The hyperfine ground state of a metal ion with 12 nuclei

A spin 1, S₁, has H = Σ A S₁·I (model values, MHz) with 1 × ⁵⁹Co (I = 7/2, A = 40), 6 × ¹⁹F (I = 1/2, A = 30), 1 × ³¹P (I = 1/2, A = 15), 2 × ¹⁹F (I = 1/2, A = 10) and 2 × ¹⁴N (I = 1, A = 8). Bound the lowest energy E₀.

Bounds are rounded outwards (lower ones down, upper ones up), term by term in the sums for δ. Errors come from the printed bounds.

E₀ is at least the sum of the minima of H's parts, and for spins a ≤ b a dot product lies between −a(b+1) and ab. Nucleus by nucleus, E₀ ≥ −40×1×(7/2 + 1) − 6×30×(1/2)×(1 + 1) − 15×(1/2)×(1 + 1) − 2×10×(1/2)×(1 + 1) − 2×8×1×(1 + 1) = −427.

Call the groups' total spins S₂ to S₆. A star of bonds has no sign problem, so by Perron–Frobenius the ground state has each at its largest size, K = 7/2 for S₂, 6×1/2 = 3 for S₃, 1/2 for S₄, 2×1/2 = 1 for S₅ and 2×1 = 2 for S₆. Lieb–Mattis gives its total spin, S = |7/2 + 3 + 1/2 + 1 + 2 − 1| = 9. The collinear state gives E₀ ≤ −1×(40×7/2 + 30×3 + 15×1/2 + 10×1 + 8×2) = −263.5, and group by group E₀ ≥ −40×1×(7/2 + 1) − 30×1×(3 + 1) − 15×(1/2)×(1 + 1) − 10×1×(1 + 1) − 8×1×(2 + 1) = −359.

Slice the couplings into nested layers, each with one coupling to a sum of spins S(…):
  10 S₁·S₂ ≥ −10×1×(7/2 + 1) = −45
  15 S₁·S(2,3) ≥ −15×1×(13/2 + 1) = −112.5
  5 S₁·S(2,3,4) ≥ −5×1×(7 + 1) = −40
  2 S₁·S(2,3,4,5) ≥ −2×1×(8 + 1) = −18
  8 S₁·S(2…6) ≥ −8×1×(10 + 1) = −88
So E₀ ≥ −303.5.

Split S₁ into 2 spins 1/2, and minimize each alone. For spin 1/2 and A > 0 the ground state has every group up and the central spin down, mixed with single flip-flops. Its energy is −ΣAK/2 − δ, where the secular equation reads δ = Σ A²K/(2ΣAK + 2δ − A). Here 2ΣAK = 527 and A²K = 40²×7/2 = 5600, 30²×3 = 2700, 15²×1/2 = 112.5, 10²×1 = 100, 8²×2 = 128. The right side falls with δ, so upper and lower bounds alternate, starting from half the largest A:
  δ ≤ 20 gives δ ≥ 5600/527 + 2700/537 + 112.5/552 + 100/557 + 128/559 ≥ 10.62 + 5.02 + 0.2 + 0.17 + 0.22 = 16.23
  δ ≥ 16.23 gives δ ≤ 5600/519.46 + 2700/529.46 + 112.5/544.46 + 100/549.46 + 128/551.46 ≤ 10.79 + 5.1 + 0.21 + 0.19 + 0.24 = 16.53
  δ ≤ 16.53 gives δ ≥ 5600/520.06 + 2700/530.06 + 112.5/545.06 + 100/550.06 + 128/552.06 ≥ 10.767 + 5.093 + 0.206 + 0.181 + 0.231 = 16.478
  δ ≥ 16.478 gives δ ≤ 5600/519.956 + 2700/529.956 + 112.5/544.956 + 100/549.956 + 128/551.956 ≤ 10.771 + 5.095 + 0.207 + 0.182 + 0.232 = 16.487
So E₀ ≥ −2×(527/4 + 16.487) = −296.474.

From above, couple spins of sizes a and b to c (a ⊗ b → c), step by step. In a coupled state Sᵢ acts as gᵢS(X) (projection theorem), with g = 1 at first. Joining X to Y adds the energy G times the product S(X)·S(Y), where G = Σ A gᵢgⱼ over the bonds between them:
  Align S(2,3) to 13/2: g = 6/13 for spin 3 and 7/13 for spin 7/2.
  Align S(4,5,6) to 7/2: g = 1/7 for spin 1/2, 2/7 for spin 1 and 4/7 for spin 2.
  S₁ with S(2,3), 1 ⊗ 13/2 → 11/2: product (35.75 − 2 − 48.75)/2 = −7.5, G = 40×(7/13) + 30×(6/13) = 460/13, energy −3450/13; g scales by (2 − 7.5)/35.75 = −2/13 and 15/13.
  S(1,2,3) with S(4,5,6), 11/2 ⊗ 7/2 → 9: product (90 − 35.75 − 15.75)/2 = 19.25, G = 15×(−2/13)×(1/7) + 10×(−2/13)×(2/7) + 8×(−2/13)×(4/7) = −134/91, energy −737/26.
So E₀ ≤ −3450/13 − 737/26 = −7637/26, with S = 9.

Diagonalizing 20 states certifies −296.28 ≤ E₀ ≤ −296.27 MHz. Measured from the upper end, and relative to the 32.77 that it gains below the collinear state, the errors are 399% for nuclei, 191% for groups, 22% for layers, 0.62% for δ and 7.7% for the coupled state. At total Sᶻ = 9, ⟨Sᶻ⟩ ≈ −0.876 for S₁, 3.420 for S₂, 2.961 for S₃, 0.498 for S₄, 0.999 for S₅ and 1.998 for S₆.